O(5) quantum rotors on the zigzag chain

Each site of the infinite zigzag chain (short bonds join i to i + 1, and long bonds i to i + 2) has a unit vector n with 5 components, whose squared angular momentum L² has levels l(l + 3). A site has 2 short bonds and 2 long bonds.
H = ½ Σ L_i² − Σ_short n_i·n_j − ¼ Σ_long n_i·n_j.
Bound the ground-state energy per site, e.

Bounds are rounded outwards (lower ones down, upper ones up). Gaps come from the printed bounds.

Write the coupling as −(5/4)n·γn, where the matrix γ has 0.4 on short bonds and 0.1 on long bonds. Then −1 ≤ γ ≤ 1, and dropping L² gives e ≥ −5/4. Next give each bond the share |γ_ij| of its ends' kinetic energy. Its ground state is rotation invariant, and there it is |γ_ij| times the pendulum L² − (5/2) cos θ, with cos θ = n_i·n_j, which is tridiagonal on the zonal harmonics C_l, since cos θ C_l = ((l + 3)C_(l+1) + l C_(l−1))/(2l + 3). Its off-diagonal entries are negative, so putting any positive numbers in place of the C_l bounds it by the least ratio of a row's value to its C_l. Successive ratios C_l/C_(l−1) = 0.121, 0.0839, 1, 1, … give at least −0.3025. The shares add up to ½ per site, so e ≥ −0.152.

Completing a square gives L_i² ≥ div F_i − F_i² for any tangent field F_i. For a matrix B = b(γ), let F_i be the part of (Bn)_i tangent to the sphere, and s = n_i·(Bn)_i. Then L_i² ≥ 4(B_ii − s) + s² − (Bn)_i², and s² − 4s ≥ −4. What is left of H is a quadratic form in unit vectors, which its extreme eigenvalue bounds, so
e ≥ 2 tr b − 2 − ½ max(b² + (5/2)γ),
with the trace taken per site and the maximum over −1 ≤ γ ≤ 1. Closed walks, with steps u = 0.4 and v = 0.1, give tr γ² = 2u² + 2v² = 0.34, tr γ³ = 6u²v = 0.096, tr γ⁴ = 6u⁴ + 24u²v² + 6v⁴ = 0.1926, tr γ⁵ = 40u⁴v + 60u²v³ = 0.112 and tr γ⁶ = 20u⁶ + 210u⁴v² + 180u²v⁴ + 20v⁶ = 0.13858, while tr γ = 0.
b = 2.155 − 0.58γ has tr b = 2.155 and b² + (5/2)γ = 4.644025 + 0.0002γ + 0.3364γ² ≤ 4.9807, so e ≥ −0.181.
b = 2.126 − 0.604γ − 0.096γ² has tr b = 2.09336 and b² + (5/2)γ = 4.519876 − 0.068208γ − 0.043376γ² + 0.115968γ³ + 0.009216γ⁴ ≤ 4.5337, so e ≥ −0.081.
b = 2.117 − 0.593γ − 0.092γ² − 0.024γ³ has tr b ≈ 2.08342 and b² + (5/2)γ = 4.481689 − 0.010762γ − 0.037879γ² + 0.007496γ³ + 0.036928γ⁴ + 0.004416γ⁵ + 0.000576γ⁶ ≤ 4.4825, so e ≥ −0.075.
The spherical model's b = √(4.45 − (5/2)γ) has tr b ≥ 2.0767 by Gauss quadrature, so e ≥ −0.072.

From above, independent rotors with |ψ|² = exp(κ cos θ) have ⟨cos θ⟩ = m(κ) = I_(5/2)(κ)/I_(3/2)(κ) and energy ½κm − (5/4)m². No κ that was tried goes below 0. Let h = (5/2)γn. The Jastrow state |ψ|² = exp(½β Σ n·h) has, by parts, the energy (½β − ½)⟨n·h⟩. Take β = 0.48. Given the neighbours, n·h has the mean |h|m(β|h|). As m(x)/x falls, |h| ≤ 5/2, and ⟨h²⟩ ≥ 17/8 by Griffiths' inequality, ⟨n·h⟩ ≥ 0.85m(1.2) ≥ 0.1961, and e ≤ −0.050. Let |ψ|² be the distribution of the directions of Gaussian vectors, each component with covariance R = (5/2 + 3.3 − (5/2)γ)^(−1/2). Their correlation ρ ≥ 0.0962 and 0.0359 across bonds gives ⟨n_i·n_j⟩ = (128/(45π))ρ ₂F₁(½, ½; 7/2; ρ²) ≥ 0.0871 and 0.0325. The kinetic energy is ⅛ of the Fisher information under rotations, which forgetting the lengths can't raise. So it is at most (5/2)(R_ii (R⁻¹)_ii − 1) ≤ 0.0492, and e ≤ 0.0492 − 0.0871 − 1/4 × 0.0325 ≤ −0.046.

The table collects the lower bounds, by the degree of b. Gaps to −0.050 are relative to the best trial state's |e|, 0.050.
method | e ≥ | gap | seconds
single bonds | −0.152 | 204% | –
degree 1 | −0.181 | 262% | 0.002
degree 2 | −0.081 | 62% | 0.003
degree 3 | −0.075 | 50% | 0.004
degree 5 | −0.072 | 44% | 0.01
degree 8 | −0.072 | 44% | 0.01
square root | −0.072 | 44% | 0.08
So −0.072 ≤ e ≤ −0.050. Second-order perturbation theory gives −(1 + 1/16)/20 ≈ −0.053, which isn't excluded. Spin waves give −5/4 + 2 × 1.461 ≈ 1.67, above a trial state.

With N components, the coupling scaled as N(N − 1), and the better lower bound's gap relative to the size of the upper bound:
N | factor | e ≥ (bonds) | e ≥ (square root) | e ≤ | state | gap
2 | 0.1 | −0.0153 | −0.0118 | −0.0051 | Jastrow | 131%
3 | 0.3 | −0.0455 | −0.0261 | −0.0153 | Jastrow | 71%
9 | 3.6 | −0.541 | −0.231 | −0.182 | Jastrow | 27%
16 | 12 | −1.802 | −0.727 | −0.636 | Gaussian | 14%
32 | 49.6 | −7.385 | −2.901 | −2.716 | Gaussian | 6.8%